The occupation of 5π in AlI from density matrices under an energy cap

AlI has a bond of 2.58 Å, with z pointing from Al to I. Ĥ is the Coulomb Hamiltonian of 10 electrons (28 more are frozen) in 8 orbitals: 7σ² 8σ² 4π⁴ 9σ² of Hartree–Fock (RHF) in def2-TZVP (whose core potential replaces a further 28 electrons, not counted in the labels), and the span of their 3 most occupied MP2 natural virtuals. Its rounded integrals define a finite-basis problem, not the continuum one. Energies are in mEh, with totals counted from E(RHF) = −538.638 Eh. The Fock levels are 7σ −872, 8σ −478, 4π −369, 9σ −319, 5π 181 and 10σ 283. Percentages are uncertified weights of vectors in excitations i → a of the RHF determinant (only the largest are listed).

ψ is the lowest of 328 ¹A₁ states (in C₂v), and A is the occupation of 5π, the number of electrons in that shell. Operators are projected on these states. Enclose ⟨A⟩ in ψ by semidefinite programs over the 352 elements of the one- and two-electron density matrices, given the electron number N, the spin S and an upper bound U on the energy. Bounds are rounded outwards. Widths are taken from the printed bounds; other table entries, intermediate steps and diagnostics use unrounded values.

The one-electron matrix of A has the rounded eigenvalues 0 (×6), 1 (×2). Filling the unrounded ones from either end with 5 pairs gives A₋ = 0 ≤ A ≤ A₊ = 4. Every state has ⟨O†O⟩ ≥ 0 for O ~ aa (D), a†a† (Q) and a†a (G), and ⟨O†O + OO†⟩ ≥ 0 for aaa (T1) and a†aa (T2). For O ~ a†a that keep its spin and spatial symmetry, the eigenstate ψ also obeys 8 Brillouin equations ⟨[Ĥ, O]⟩ = 0 (B) and, being the lowest, stability, ⟨[O†, [Ĥ, O]]⟩ ≥ 0 (St). So ⟨A⟩ lies between the extremes of A over all density matrices that pass these tests and have ⟨Ĥ⟩ ≤ U; no gap is needed. With U = −36.31, from full CI, verified dual solutions give these intervals, whose widths are in units of 0.0446, the distance from RHF's 0 to the uncertified true 0.0446:
conditions | largest block | seconds | energy ≥ | ⟨A⟩ | width
D and occupations ≤ 2 | 16 | 0.11 | −2724 | [A₋, A₊] | 90
DQ | 16 | 0.18 | −168 | [0.00, 1.27] | 28
DQG | 24 | 0.32 | −40.6 | [0.020, 0.110] | 2.0
DQG + B | 24 | 0.35 | −40.6 | [0.020, 0.110] | 2.0
DQG + T1 + T2 | 160 | 7.4 | −36.44 | [0.038, 0.053] | 0.34
DQG + T1 + T2 + B | 160 | 7.2 | −36.44 | [0.039, 0.053] | 0.31

B removes under 3% of the DQG width. It cannot raise the energy bound, since the relaxed set is closed under orbital rotations. T1 and T2 take the distance from that bound to U from 4.29 to 0.13, for which a square-root law predicts a width of 0.09×√(0.13/4.29) ≈ 0.016; it is 0.015. Keeping occupations between 0 and 2, DQG + B gives [0.01, 0.12] without D, [0.01, 0.26] without Q and [0.00, 1.26] without G.

On states of this N and S, with the squares O†O sorted by O's spin, the DQG certificates read, with rounded multipliers, A − 0.020 ⪰ 0.00291(U − Ĥ) + squares, whose mean in ψ includes 42% from singlet G, 21% from triplet G and 21% from singlet Q; and 0.110 − A ⪰ 0.00772(U − Ĥ) + squares, whose mean in ψ includes 41% from singlet G, 34% from singlet Q and 16% from triplet G. DQG's extreme one-electron density matrices (uncertified) differ most in:
element | of A | at the minimum | in ψ | at the maximum
5π (one orbital) | 1 | 0.010 | 0.022 | 0.055
4π–5π | 0 | 0.008 | 0.021 | 0.037
4π (one orbital) | 0 | 1.991 | 1.984 | 1.963
9σ | 0 | 1.989 | 1.985 | 1.964
The minimum has |⟨[Ĥ, O]⟩| = 5.5 for the rotation of 4π into 5π, and a violated doublet T2 condition, led by a†(8σ) a(9σ) a(5π). The maximum has |⟨[Ĥ, O]⟩| = 9.7 for the rotation of 4π into 5π, and a violated doublet T2 condition, led by a†(8σ) a(9σ) a(5π).

Looser caps give these intervals, beside the extremes over genuine states under the same cap:
cap U | all ¹A₁ states (uncertified) | DQG | DQG + B | DQG + B + St
none | – | [A₋, A₊] | [A₋, A₊] | [A₋, A₊]
0 (RHF) | [0.00, 0.24] | [A₋, 0.31] | [A₋, 0.31] | [A₋, 0.31]
−34.7 (CISD) | [0.025, 0.072] | [0.01, 0.13] | [0.01, 0.13] | [0.01, 0.13]
−36.31 (full CI) | [0.0437, 0.0455] | [0.020, 0.110] | [0.020, 0.110] | [0.020, 0.110]